Proving Temple's hypothesis for ¹A₁′, ³E′ and ¹E′ in He₄⁶⁺ (centred triangle, R = 1.25 bohr)

Two electrons move in the continuum around fixed nuclei: He(2), He(3) and He(4) form an equilateral triangle, at a distance R from He(1) at its centre, where R = 1.25. In atomic units Ĥ = h₁ + h₂ + 1/r₁₂, with h = −∇²/2 − 2/r_He(1) − 2/r_He(2) − 2/r_He(3) − 2/r_He(4). Energies omit the nuclear repulsion, 3·4/1.25 + 3·4/2.165 ≈ 15.143. The point group is D3h, with He(1) at (0, 0, 0), He(2) at (1.25, 0, 0), He(3) at (−0.63, 1.08, 0) and He(4) at (−0.63, −1.08, 0). In each of the sectors ¹A₁′ (totally symmetric), ³E′ (transforming like x) and ¹E′, the levels are E₀ ≤ E₁ ≤ …, with each multiplet counted once. How much repulsion must a bound on E₁ keep for Temple's inequality to bound E₀?

Bounds are rounded outwards (lower ones and ρ down, upper ones up). Gaps and widths come from the printed numbers, and the gaps are rounded up.

For a normalized ψ of K symmetrized correlated Gaussians, λ = ⟨Ĥ⟩ is an upper bound and r = (Ĥ − λ)ψ is the residual. If λ < ρ ≤ E₁, then (Ĥ − E₀)(Ĥ − ρ) ≥ 0, which gives Temple's E₀ ≥ λ − ‖r‖²/(ρ − λ). Even with half its kinetic energy, h is certified to stay above −9.4. So with T the electrons' kinetic energy and any s > 0, Ĥ + c ≥ (T + s)/2 for c = 18.8 + s/2. Dividing the product by Ĥ + c discounts the residual's short wavelengths, and gives the weighted bound E₀ ≥ λ − μ(ρ + c)/(ρ − λ) for a certified μ ≥ 2⟨r|(T + s)⁻¹|r⟩. Both norms are rounded up far enough to cover the rounding of λ.

The states of h below −2.47 are counted by the eigenvalues above 1 of its Birman–Schwinger kernel. Expanding that in 1540 Sturmians, with a bound on the rest, shows that eigenvalue number 13 is at most 0.967, so there are only 12: 3×a₁′ + 3×e′ + a₂″ + e″. Gaussian orbitals |i⟩ approximate those, and 2×a₁′ + a₂″ + 2×e′ + e″ more, marked °, allow for correlation. Bounds on their residuals prove h ≥ Σ eᵢ|i⟩⟨i| − 2.47(1 − P), where P projects on all 21. These are the main ones used below, with their radius about the centre of charge, their mean inverse distance from each kind of centre (which shows where they sit) and their e:

orbital | √⟨r²⟩ | ⟨1/r_He(1)⟩ | ⟨1/r_He(2)⟩ | e
1a₁′ | 0.840 | 1.97 | 0.86 | −6.872
1e′ | 1.33 | 0.88 | 1.05 | −5.339
2a₁′ | 1.42 | 1.32 | 0.97 | −4.448
2e′ | 1.6 | 0.75 | 0.70 | −3.349
3a₁′ | 1.9 | 0.65 | 0.58 | −2.913
3e′ | 2.4 | 0.58 | 0.52 | −2.553
4a₁′° | 1.8 | 1.32 | 0.90 | −2.168
5a₁′° | 1.7 | 1.39 | 0.86 | −1.689
4e′° | 1.9 | 0.82 | 0.82 | −1.671
5e′° | 1.8 | 0.91 | 0.76 | −1.362

Without repulsion a configuration has its bare energy, the sum of its e. A state with an electron outside P is only known to lie above −6.872 − 2.47 = −9.342, a ceiling on every bound from these orbitals. Bazley's projection restores part of the repulsion: by Cauchy–Schwarz, 1/r₁₂ is at least the operator that is (Q r₁₂ Q)⁻¹ on a set Q of configurations and 0 elsewhere, so that replacement lowers every level. A bound is set either by an eigenvalue of the matrix inside Q or by something left outside. Q starts from the lowest two configurations. Each later step adds the lowest one outside if that holds the bound down, and otherwise the one that gains most at that step. The first few give a certificate: with their bare energies D on a diagonal and a rounded matrix M ≥ Q r₁₂ Q, completing squares in D + M⁻¹ − x leaves as many negative ones as there are eigenvalues below x. That is done with the exact M⁻¹ and shown rounded, without terms under 0.0005, and rounding M and x can leave it a little below the table's row for the same configurations. The conclusions use each table's last row, and not these short certificates. Each table also shows how far below λ the two bounds on E₀ fall with that ρ, rounded up.

¹A₁′ has 5·6/2 (a₁′⊗a₁′) + 5·6/2 (e′⊗e′) + 2·3/2 (a₂″⊗a₂″) + 2·3/2 (e″⊗e″) = 36 configurations. With K = 128 (55 s), λ = −12.6163919, ‖r‖² = 0.180, s = 5, c = 21.3 and μ = 1.01×10⁻⁵.

added to Q | its bare energy | ρ set by | ρ | ρ − λ | Temple gap | weighted gap
nothing |  | 1a₁′ 2a₁′ | −11.320 | 1.2963919 | 0.139 | 0.0000778
(1a₁′)² | −6.872 − 6.872 = −13.744 | 1a₁′ 2a₁′ | −11.320 | 1.2963919 | 0.139 | 0.0000778
1a₁′ 2a₁′ | −6.872 − 4.448 = −11.320 | (1e′)² | −10.678 | 1.9383919 | 0.0929 | 0.0000554
(1e′)² | −5.339 − 5.339 = −10.678 | Q's matrix | −10.547 | 2.0693919 | 0.0870 | 0.0000525
1a₁′ 4a₁′° | −6.872 − 2.168 = −9.040 | Q's matrix | −10.513 | 2.1033919 | 0.0856 | 0.0000518
(2a₁′)² | −4.448 − 4.448 = −8.896 | Q's matrix | −10.489 | 2.1273919 | 0.0847 | 0.0000514
1a₁′ 5a₁′° | −6.872 − 1.689 = −8.561 | Q's matrix | −10.474 | 2.1423919 | 0.0841 | 0.0000511
all 36 |  | Q's matrix | −10.429 | 2.1873919 | 0.0823 | 0.0000502

Dropping the repulsion already gives ρ > λ. For the first three, with x = −10.548:

rows of M | rows of M⁻¹, to four decimals | diagonal of D + M⁻¹ − x
1.075  −0.356  0.242 | 1.0282  0.2211  −0.1097 | −2.1678
−0.356  1.445  −0.424 | 0.2211  0.8064  0.2041 | 0.0344
0.242  −0.424  1.413 | −0.1097  0.2041  0.7878 | 0.6578

The quadratic form is about −2.168(v₁ − 0.102v₂ + 0.051v₃)² + 0.663(v₃ + 0.291v₂)² + 0.0008v₂². Outside Q nothing is below 1a₁′ 3a₁′ at −9.785, so E₁ ≥ −10.548, against the table's −10.547.

³E′ has 5·5 (a₁′⊗e′) + 5·4/2 (e′⊗e′) + 2·2 (a₂″⊗e″) + 2·1/2 (e″⊗e″) = 40 configurations. With K = 128 (52 s), λ = −11.532591, ‖r‖² = 0.344, s = 5, c = 21.3 and μ = 3.75×10⁻⁵.

added to Q | its bare energy | ρ set by | ρ | ρ − λ | Temple gap | weighted gap
nothing |  | 1a₁′ 2e′ | −10.221 | 1.311591 | 0.263 | 0.000317
1a₁′ 1e′ | −6.872 − 5.339 = −12.211 | 1a₁′ 2e′ | −10.221 | 1.311591 | 0.263 | 0.000317
1a₁′ 2e′ | −6.872 − 3.349 = −10.221 | 1e′ 2a₁′ | −9.787 | 1.745591 | 0.198 | 0.000248
1e′ 2a₁′ | −5.339 − 4.448 = −9.787 | Q's matrix | −9.641 | 1.891591 | 0.182 | 0.000232
1a₁′ 4e′° | −6.872 − 1.671 = −8.543 | Q's matrix | −9.622 | 1.910591 | 0.181 | 0.000230
2a₁′ 2e′ | −4.448 − 3.349 = −7.797 | Q's matrix | −9.618 | 1.914591 | 0.180 | 0.000229
1a₁′ 5e′° | −6.872 − 1.362 = −8.234 | Q's matrix | −9.617 | 1.915591 | 0.180 | 0.000229
all 40 |  | Q's matrix | −9.601 | 1.931591 | 0.179 | 0.000228

Dropping the repulsion already gives ρ > λ. For the first three, with x = −9.642:

rows of M | rows of M⁻¹, to four decimals | diagonal of D + M⁻¹ − x
1.635  −0.028  −0.375 | 0.6385  0.0091  0.1164 | −1.9305
−0.028  1.725  0.019 | 0.0091  0.5799  −0.0037 | 0.0009
−0.375  0.019  2.055 | 0.1164  −0.0037  0.5079 | 0.3629

The quadratic form is about −1.931(v₁ − 0.005v₂ − 0.060v₃)² + 0.370(v₃ − 0.009v₂)² + 0.0009v₂². Outside Q nothing is below 1a₁′ 3e′ at −9.425, so E₁ ≥ −9.642, against the table's −9.641.

¹E′ has 5·5 (a₁′⊗e′) + 5·6/2 (e′⊗e′) + 2·2 (a₂″⊗e″) + 2·3/2 (e″⊗e″) = 47 configurations. With K = 128 (49 s), λ = −11.306145, ‖r‖² = 0.386, s = 5, c = 21.3 and μ = 5.40×10⁻⁵.

added to Q | its bare energy | ρ set by | ρ | ρ − λ | Temple gap | weighted gap
nothing |  | (1e′)² | −10.678 | 0.628145 | 0.615 | 0.000914
1a₁′ 1e′ | −6.872 − 5.339 = −12.211 | (1e′)² | −10.678 | 0.628145 | 0.615 | 0.000914
(1e′)² | −5.339 − 5.339 = −10.678 | 1a₁′ 2e′ | −10.221 | 1.085145 | 0.356 | 0.000552
1a₁′ 2e′ | −6.872 − 3.349 = −10.221 | Q's matrix | −10.057 | 1.249145 | 0.310 | 0.000487
1e′ 3e′ | −5.339 − 2.553 = −7.892 | Q's matrix | −10.043 | 1.263145 | 0.306 | 0.000482
1e′ 2a₁′ | −5.339 − 4.448 = −9.787 | Q's matrix | −10.031 | 1.275145 | 0.303 | 0.000478
2a₁′ 2e′ | −4.448 − 3.349 = −7.797 | Q's matrix | −10.020 | 1.286145 | 0.301 | 0.000474
all 47 |  | Q's matrix | −9.995 | 1.311145 | 0.295 | 0.000466

Dropping the repulsion already gives ρ > λ. For the first three, with x = −10.057:

rows of M | rows of M⁻¹, to four decimals | diagonal of D + M⁻¹ − x
1.294  −0.312  0.114 | 0.8103  0.1424  −0.0359 | −1.3437
−0.312  1.718  −0.228 | 0.1424  0.6178  0.0746 | −0.0032
0.114  −0.228  1.670 | −0.0359  0.0746  0.6114 | 0.4474

The quadratic form is about −1.344(v₁ − 0.106v₂ + 0.027v₃)² + 0.448(v₃ + 0.158v₂)² + 0.0007v₂². Outside Q nothing is below 1e′ 2a₁′ at −9.787, so E₁ ≥ −10.057.

Below, E₀ is enclosed by λ and the smallest gap. Separate Ritz calculations bound E₁ from above. The width of E₀'s enclosure is given relative to the ionization energy (the ion's ground energy, from a separate trial function, less this level's upper bound: −6.871 + 12.616 = 5.745 for ¹A₁′, −6.871 + 11.532 = 4.661 for ³E′, −6.871 + 11.306 = 4.435 for ¹E′).

sector | leading configurations of E₀ → E₁ (uncertified) | E₀ | width | E₁ | E₁ − E₀
¹A₁′ | (1a₁′)² (96%) → 1a₁′ 2a₁′ (84%) | [−12.6164421, −12.6163919] | 0.00087% | [−10.429, −10.332] | [2.187, 2.285]
³E′ | 1a₁′ 1e′ (99%) → 1a₁′ 2e′ (98%) | [−11.532819, −11.532591] | 0.0049% | [−9.601, −9.567] | [1.931, 1.966]
¹E′ | 1a₁′ 1e′ (96%) → (1e′)² (87%) | [−11.306611, −11.306145] | 0.011% | [−9.995, −9.952] | [1.311, 1.355]

The second Ritz value of ψ's Gaussians, −9.389 in ³E′ and −9.930 in ¹E′, is above E₁ and would be a false ρ. The lowest triplet is ³E′, as the same methods give ³A₁′ ≥ −10.633, ³A₂′ ≥ −10.152, ³A₂″ ≥ −10.099 and at least −9.342 in every other sector.